Bose–Bose mixture on the honeycomb lattice at filling 1/2 + 1/4

Each site of the infinite honeycomb lattice holds any number of bosons a and b, with n = n_a + n_b. A site has 3 neighbours.
H = −Σ_⟨ij⟩ K_ij + Σ u_i, with K_ij = a_i†a_j + b_i†b_j + h.c. and u = 15n_a(n_a − 1) + 15n_b(n_b − 1) + 15n_a n_b.
Bound e, the lowest energy per site at mean density ⟨n_a⟩ = 1/2 and ⟨n_b⟩ = 1/4.

Bounds and percentage ranges are rounded outwards (lower ends down, upper ends up). Gaps and other percentages come from the printed numbers.

Anderson's bound writes H as a sum of overlapping cluster Hamiltonians h, each at least its lowest level. A chemical potential handles the density: replacing u by v = u − 0.9n shifts e by −0.675. Each h conserves N = Σ n, so small N can be diagonalized (levels at or near the minimum are rounded down, to certified floors). For the tail of large N, h is bounded by a sum of one-site floors, since ±K_ij ≤ n_i + n_j, and minimizing over the composition gives u ≥ (45/4)n² − 15n. Of the coefficients of n_a and n_b, the lower is used for n.
A bond has h = −K₁₂ + (1/3)(v₁ + v₂). On |a, b⟩, |ab, 0⟩ (symmetrized) it is [−0.6, −2; −2, 4.4]. For N = 0…2 the lowest levels, with their (N_a, N_b), are 0, −1.3 (1, 0), −1.3016 (1, 1). For whole n the floor is 3.75n² − 6.3n ≥ 5n − 7.6 on each end, so h ≥ 5N − 15.2, which is at least −0.2 from N = 3 on. So e ≥ 0.675 + 3/2 × (−1.3016) ≥ −1.278.

For the star of bonds around a site, let h be 0.54u − 0.66n_a − 0.52n_b at the centre, plus the mean of 0.46u − 0.02n_a + 0.02n_b − 1.5K over its 3 neighbours. For N = 0…6 the lowest levels, with their (N_a, N_b), are 0, −1.259 (1, 0), −1.547 (1, 1), −1.5559 (2, 1), −1.187 (2, 2), 0.833 (3, 2), 3.078 (3, 3). For whole n the floor is 6.075n² − 10.26n ≥ 3n − 7.185 on the centre and 1.725n² − (421/150)n ≥ 3n − 707/150 on each of 3 tips, so h ≥ 3N − 21.325, which is at least −0.325 from N = 7 on. The stars add up to H with u replaced by u − 0.68n_a − 0.5n_b, so e ≥ 0.465 − 1.5559 ≥ −1.091.

Trial states bound e from above. The best Gutzwiller product of one-site states that was found has probabilities P(0), P(1), … ≈ 0.261, 0.728, 0.011, <0.001, … with |⟨a⟩| = 0.45 and |⟨b⟩| = 0.33. From its unrounded amplitudes, on-site energy 0.205 and hopping −0.928 give e ≤ −0.723. Products of clusters of 2 sites, holding 1/3 of the bonds, give −0.764. Those of 4 sites, holding 1/2 of the bonds, give −0.786.

In the table, a cluster's bonds first have equal weights within a class, each with its share of its ends. Then each u, n_a, n_b and bond gets its own weight. The chemical potential is optimized for every entry. Sectors up to the listed N are certified one by one, on symmetric states, which hold the lowest level by Perron–Frobenius. A double star is a bond and every bond that touches it. Gaps from the reweighted bounds to −0.786 are relative to T = 1.01, the size of the hopping energy in the cluster product.
clusters | sites | N ≤ | states in the largest sector | e ≥ (equal) | e ≥ (reweighted) | gap | seconds
bonds | 2 | 18 | 50 | −1.277 | −1.277 | 49% | 0.4
pairs of adjacent bonds | 3 | 6 | 52 | −1.129 | −1.129 | 34% | 0.1
stars | 4 | 7 | 145 | −1.093 | −1.091 | 30% | 0.5
double stars | 6 | 10 | 9588 | −0.998 | −0.980 | 19% | 6
hexagons | 6 | 10 | 5392 | −0.998 | −0.998 | 21% | 2

Once averaged over the lattice's symmetries, a state has the same ⟨n⟩, ⟨u⟩ and ⟨K⟩ throughout each class, and reweighting exploits that. The optimum of the equally weighted double stars has these uncertified averages:
part | averages | its best share of the class's u or K
α: 2 sites of degree 3 | ⟨n⟩ = 0.74, ⟨u⟩ = 0.267 | 0.68
β: 4 sites of degree 1 | ⟨n⟩ = 0.76, ⟨u⟩ = 0.290 | 0.32
1 bond α–α | ⟨K⟩ = 0.71 | 0.34
4 bonds α–β | ⟨K⟩ = 0.88 | 0.66
After reweighting, ⟨u⟩ = 0.270 on sites and ⟨K⟩ = 0.83 on bonds. Leaving the weights of n, of u or of the bonds unoptimized gives −0.985, −0.984 or −0.997. With all weights free, also making equivalent sites agree on every P(n) up to n = 4 adds nothing visible. At the reweighted optimum (−0.980) the 6-site cluster has N = 4 and 5 with weights 0.50 and 0.50, and P(n) ≈ 0.266, 0.719, 0.015, <0.001, … on a site of degree 3, against 0.262, 0.726, 0.012, <0.001, … in the cluster product. Thus −0.980 ≤ e ≤ −0.786, and the Gutzwiller bound is too high by 6.2% to 26% of T.

With the hopping scaled by s, using reweighted stars:
s | e ≥ | Gutzwiller e ≤
1/4 | −0.212 | −0.148
1/2 | −0.468 | −0.316
3/4 | −0.763 | −0.506
5/4 | −1.450 | −0.971
3/2 | −1.836 | −1.252
2 | −2.672 | −1.905
As e is concave in s, the true hopping energy at s = 1 is at least (−2.672 + 0.786)/1 = −1.886 and at most (−0.786 + 0.212)/0.75 < −0.765.